Temple and Lehmann bounds for the arctan-regularized Coulomb potential in the p wave

In the continuum in three dimensions, H = −½∇² + V(r) in atomic units, with V(r) = −arctan(0.25r)/r. Bound the lowest level E with ℓ = 1, using N-term polynomials in r times r² e^(−0.3r) or in r² times r² e^(−0.0175r²) as reduced radial functions. Errors are relative to the binding energy.

Bounds are rounded outwards (lower ones down, upper ones up), and Temple's parameter ρ is rounded down. Errors and the gap come from the printed numbers.

Temple's bound, E ≥ ⟨H⟩ − σ²/(ρ − ⟨H⟩) with σ² = ⟨H²⟩ − ⟨H⟩², follows from (H − E)(H − ρ) ≥ 0. It needs a ρ above ⟨H⟩ and no higher than the rest of this sector's spectrum. Interval arithmetic shows V ≥ −0.03208 − 0.87/r. That Coulomb potential, a constant plus ½[−b/r] with b = 1.74, adds ½[−b²/(2n + 4)²] to that constant for n nodes. It therefore has its second level at −0.03208 + ½[−(1.74/6)²] ≈ −0.07413, so take ρ = −0.07413. For reference, node counting gives −0.100251038 < E < −0.100251036. The tables give the N-term Ritz upper bound, that state's variance and Temple bound, and Lehmann's lower bound. Brackets give errors from the middle of the node count's interval.

For u = r² e^(−0.3r), Hu/u = 0.6/r − 0.045 − arctan(0.25r)/r. ⟨1/r⟩ = 3/20 = 0.15 and ⟨arctan(0.25r)/r⟩ ≈ 0.143382657, so ⟨H⟩ ≈ −0.098382657. The square is 0.36/r² − 0.054/r + 0.002025 + arctan²(0.25r)/r² − 1.2 arctan(0.25r)/r² + 0.09 arctan(0.25r)/r, so ⟨H²⟩ ≈ 0.0108000000 − 0.0081000000 + 0.0020250000 + 0.0219548947 − 0.0292389014 + 0.0129044392 ≈ 0.0103454325 and σ² ≈ 0.00066629. Temple subtracts 0.00066629/0.024253 ≈ 0.02747.
With u normalized and ru added, the matrices of 1, H and H² are S ≈ [[1, 8.33333], [8.33333, 83.3333]], H ≈ [[−0.0983827, −0.836368], [−0.836368, −7.74987]] and G ≈ [[0.0103454, 0.0821023], [0.0821023, 0.745867]]. From the unrounded entries, Ritz's equation is λ² + 0.144645λ + 0.00453180 ≈ 0. Lehmann's bound, the best Temple bound in the span, is the root below ρ of det(G − ρH − λ(H − ρS)), here λ² − 0.0171929λ − 0.0123162 ≈ 0.
N | Ritz | its σ² | its Temple bound | Lehmann
1 | −0.0983 (1.9%) | 0.000666 | −0.126 (26%) | −0.126 (26%)
2 | −0.0987 (1.5%) | 0.000383 | −0.115 (15%) | −0.1028 (2.5%)
3 | −0.10004 (0.21%) | 0.0000360 | −0.1015 (1.2%) | −0.10070 (0.45%)
4 | −0.1002416 (0.0094%) | 6.03×10⁻⁶ | −0.10048 (0.23%) | −0.10041 (0.16%)
6 | −0.1002471 (0.0039%) | 4.56×10⁻⁶ | −0.10043 (0.18%) | −0.100308 (0.057%)
8 | −0.10025075 (0.00029%) | 2.82×10⁻⁷ | −0.100262 (0.011%) | −0.1002539 (0.0029%)
At N = 8 (1.3 s), the Ritz state's innermost 1% of probability carries 80% of σ², and its outermost 1% carries 4%. The node count's ρ = −0.0611 would take Lehmann's bound to −0.1002528 (0.0018%).

For u = r² e^(−0.0175r²), Hu/u = 0.0875 − 0.0006125r² − arctan(0.25r)/r. ⟨r²⟩ = 500/7 ≈ 71.4286 and ⟨arctan(0.25r)/r⟩ ≈ 0.142702, so ⟨H⟩ ≈ −0.0989520. The square is 0.00765625 − 0.0001071875r² + 0.00000037515625r⁴ + arctan²(0.25r)/r² − 0.175 arctan(0.25r)/r + 0.001225r arctan(0.25r), so ⟨H²⟩ ≈ 0.00765625 − 0.00765625 + 0.00267969 + 0.02119910 − 0.02497284 + 0.01102466 ≈ 0.0099306 and σ² ≈ 0.0001391. Temple subtracts 0.0001391/0.02482 ≈ 0.005604.
Adding r²u gives S ≈ [[1, 71.4286], [71.4286, 7142.86]], H ≈ [[−0.098952, −7.12472], [−7.12472, −609.665]] and G ≈ [[0.0099306, 0.720816], [0.720816, 57.9087]]. From the unrounded entries, Ritz's equation is λ² + 0.146337λ + 0.00468729 ≈ 0. Lehmann's is λ² + 0.133567λ + 0.00303460 ≈ 0.
N | Ritz | its σ² | its Temple bound | Lehmann
1 | −0.0989 (1.3%) | 0.000139 | −0.1046 (4.3%) | −0.1046 (4.3%)
2 | −0.0989 (1.3%) | 0.0001412 | −0.1047 (4.4%) | −0.1046 (4.3%)
3 | −0.100147 (0.10%) | 0.0000243 | −0.10109 (0.84%) | −0.10104 (0.79%)
4 | −0.100149 (0.10%) | 0.0000230 | −0.10104 (0.79%) | −0.10092 (0.67%)
6 | −0.100237 (0.014%) | 4.79×10⁻⁶ | −0.10043 (0.18%) | −0.10040 (0.15%)
8 | −0.1002486 (0.0024%) | 1.25×10⁻⁶ | −0.100297 (0.046%) | −0.100292 (0.041%)
At N = 8 (1.3 s), the Ritz state's innermost 1% of probability carries 34% of σ², and its outermost 1% carries 10%.

With ρ = −0.07413, the tables give at best −0.1002539 ≤ E ≤ −0.10025075, a gap of 0.0031%.